Ground state of 3 logarithmic charges on the half-line x > −4 beside 2 fixed charges

3 classical unit charges move on the half-line x > −4, with the pair energy −ln|x − x′|. Each also has the energy U(x) = (1/2)x − 5 ln|x + 4| − (1/2) ln|x|, from a uniform field, a charge 5 fixed at −4 and a charge 1/2 fixed at 0. Find the lowest energy E₀, and how many charges lie on each side of 0.

Bounds, including the cost of any other n, are rounded outwards (lower ones down, upper ones up). Gaps come from the printed bounds.

With the order fixed, and the number n of charges left of 0, every term is convex, so the energy lies above its tangent plane and a stationary point is that sector's minimum. Following Stieltjes, let y = Π(x − x_i). The force on x_i from the other mobile charges is y″/(2y′), and must equal U′ = 1/2 − 5/(x + 4) − (1/2)/x. So (x² + 4x)y″ + (−x² + 7x + 4)y′ vanishes at all 3 zeros of y, and is a multiple of y. The leading power fixes the factor as −3x + λ, with λ still free.

Moving −3xy to the left leaves a tridiagonal eigenvalue problem for λ:
1 ↦ 3x
x ↦ 2x² + 7x + 4
x² ↦ x³ + 16x² + 16x
x³ ↦ 27x³ + 36x²
The leading minors of λ minus this matrix, by the three-term recursion, are
λ
λ² − 7λ − 12
λ³ − 23λ² + 68λ + 192
λ⁴ − 50λ³ + 653λ² − 1392λ − 4752

The last has 4 real roots. Each gives a y with a different n, as isolating its zeros in interval arithmetic shows, so every sector is covered. Σx and E use the unrounded zeros.
λ | Σx | zeros | n | E, at least
−1.759 | 28.759 | 3.769, 8.896, 16.093 | 0 | −32.923283
5.53 | 21.47 | −0.63, 7.337, 14.763 | 1 | −31.0651
16.341 | 10.659 | −1.351, −0.292, 12.302 | 2 | −26.0447
29.888 | −2.888 | −1.866, −0.849, −0.174 | 3 | −17.1877
Each sector attains its E, so −32.923283 ≤ E₀ ≤ −32.923282, with n = 0. Any other n costs at least 1.8 more. For n = 0, y ≈ x³ − 28.76x² + 237.4x − 539.7.

Cluster bounds, for comparison. Averaging over all subsets of m charges, E is 6/(m(m − 1)) times the mean energy of a subset in the weaker field tU, with t = (m − 1)/2. The same equation gives a subset's minimum. The last column is the gap per pair, relative to the unit coupling.
m | t | best positions | minimum | factor | lower bound | gap
2 | 1/2 | 4.519, 14.64 | −11.24190 | 3 | −33.726 | 27%